Lower bounds from smaller clusters, for a biexciton with hole masses 2 and 1 and electron masses 5 and 1.5 in a plane

Four point charges move in a continuous plane, with H = Σ pᵢ²/2mᵢ + Σᵢ<ⱼ qᵢqⱼ/rᵢⱼ and ħ = 1. Particles 1 to 4 have charges −1, +1, −1, +1 and masses 5, 2, 1.5, 1. E is the bottom of the spectrum, at zero total momentum. Labels such as 12 name groups of particles. Bound E by splitting H.

Bounds are rounded outwards (lower ones down, upper ones up). Gaps, and percentages of them, come from the printed numbers.

If H is split into pieces, E is at least the sum of their ground energies. An attraction −g/r with kinetic energy νk²/2, where the momentum k is conjugate to the separation, has the ground energy −2g²/ν. An isolated pair has ν = 1/mᵢ + 1/mⱼ:
attracting pairs | g | ν | energy alone
12 | 1 | 0.7 | −20/7
14 | 1 | 1.2 | −5/3
23 | 1 | 7/6 | −12/7
34 | 1 | 5/3 | −1.2

Drop the repulsions (13, 24) and divide each particle's kinetic energy equally among its attractions. Rounded down, the pairs get ν₁₂ = 0.35; ν₁₄ = 0.6; ν₂₃ = 7/12; ν₃₄ = 5/6, so E ≥ −2[1/0.35 + 1/0.6 + 1/(7/12) + 1/(5/6)] ≥ −14.877. Better, particle 1 gives 0.74 to 12 and 0.26 to 14; 2 gives 0.89 to 12 and 0.11 to 23; 3 gives 0.8 to 23 and 0.2 to 34; 4 gives 0.54 to 14 and 0.46 to 34. Then ν₁₂ = 0.593; ν₁₄ = 0.592; ν₂₃ = 0.5883; ν₃₄ = 0.5933, and E ≥ −2[1/0.593 + 1/0.592 + 1/0.5883 + 1/0.5933] ≥ −13.522.

At zero total momentum p₁ can be eliminated, and any combination Σcₙpₙ with cⱼ − cᵢ = 1 (and c₁ = 0) is conjugate to the separation of i and j. A semidefinite program picks
k₁₂ = p₂ + 0.48p₃ + 0.27p₄, ν₁₂ = 0.609
k₁₄ = 0.14p₂ + 0.3p₃ + p₄, ν₁₄ = 0.852
k₂₃ = −0.28p₂ + 0.72p₃ + 0.18p₄, ν₂₃ = 0.827
k₃₄ = −0.08p₂ − 0.47p₃ + 0.53p₄, ν₃₄ = 0.977
To three decimals, Σνk² is 0.697p₂² + 0.862p₃² + 1.198p₄² + 0.396p₂·p₃ + 0.401p₂·p₄ + 0.397p₃·p₄, and twice the kinetic energy is 0.7p₂² + 0.867p₃² + 1.2p₄² + 0.4p₂·p₃ + 0.4p₂·p₄ + 0.4p₃·p₄. Unrounded, the latter minus the former is positive semidefinite. So E ≥ −2[1/0.609 + 1/0.852 + 1/0.827 + 1/0.977] ≥ −10.097.

A triple can also keep part of a repulsion. Each takes a positive part of the kinetic form, which fixes its three ν (rounded here, with their shares of the isolated values; the rest of each is spent in triples that lack that pair). Its energy is at least inf (hφ)/φ for its Hamiltonian h and any φ > 0 (Barta). Here log φ is a polynomial of 255 terms in compactified distances, and Bernstein expansions verify the infimum. With optimized shares:
124: potential −0.5/r₁₂ − 0.71/r₁₄ + 0.72/r₂₄, with ν₁₂ = 0.3316 (47%), ν₁₄ = 0.6281 (52%), ν₂₄ = 0.3396 (23%). Its pair 14 alone would have −1.605, and the triple is above −1.6307.
123: potential −0.5/r₁₂ − 0.79/r₂₃ + 0.73/r₁₃, with ν₁₂ = 0.3595 (51%), ν₂₃ = 0.7921 (68%), ν₁₃ = 0.2136 (25%). Its pair 23 alone would have −1.576, and the triple is above −1.6603.
234: potential −0.21/r₂₃ − 0.49/r₃₄ + 0.28/r₂₄, with ν₂₃ = 0.2631 (23%), ν₃₄ = 0.6872 (41%), ν₂₄ = 0.1394 (9.3%). Its pair 34 alone would have −0.6988, and the triple is above −0.7688, by a smaller φ of 71 terms.
134: potential −0.29/r₁₄ − 0.51/r₃₄ + 0.27/r₁₃, with ν₁₄ = 0.4344 (36%), ν₃₄ = 0.7622 (46%), ν₁₃ = 0.0943 (11%). Its pair 34 alone would have −0.6825, and the triple is above −0.8806, by a smaller φ of 71 terms.
So E ≥ −1.6307 − 1.6603 − 0.7688 − 0.8806 ≥ −4.941.

From above, 200 correlated Gaussians give E ≤ −4.193, in ball arithmetic. Relative to that energy:
pieces | E ≥ | gap | seconds
pairs, equal shares | −14.877 | 255% | –
pairs, tuned shares | −13.522 | 222% | –
pairs, mixed momenta | −10.097 | 141% | 0.05
triples | −4.941 | 18% | 250
Thus −4.941 ≤ E ≤ −4.193, from the row for triples. Triples close 87% of the gap that pairs leave.

The rest is uncertified. The triples' own trial energies add up to −4.745, so up to about 26% of their gap comes from bounding them, and the rest from the splitting. With the repulsions dropped, the best triples would give about −9.64. In the Gaussian state the repulsion is 1.41 (13) and 1.38 (24), or 47% of the pairs' gap of 5.904. Each triple's mean in that state exceeds its bound. The last column is the loss, relative to |E|, of the best splitting without that triple and its copies.
triple | mean | excess, over all copies | loss without it
124 | −1.4325 | 0.1982 | 16%
123 | −1.4883 | 0.1720 | 22%
234 | −0.5763 | 0.1925 | 6.0%
134 | −0.6960 | 0.1846 | 5.3%

The relaxations' optimal ⟨1/r⟩, beside the Gaussian state's:
pairs | coupling | pairs' optimum | triples' optimum | Gaussians
12 | −1 | 6.57 | 4.5 | 5.09
13 | +1 | dropped | 1.4 | 1.41
14 | −1 | 4.69 | 2.6 | 1.89
23 | −1 | 4.84 | 2.6 | 1.92
24 | +1 | dropped | 1.2 | 1.38
34 | −1 | 4.09 | 2.5 | 2.28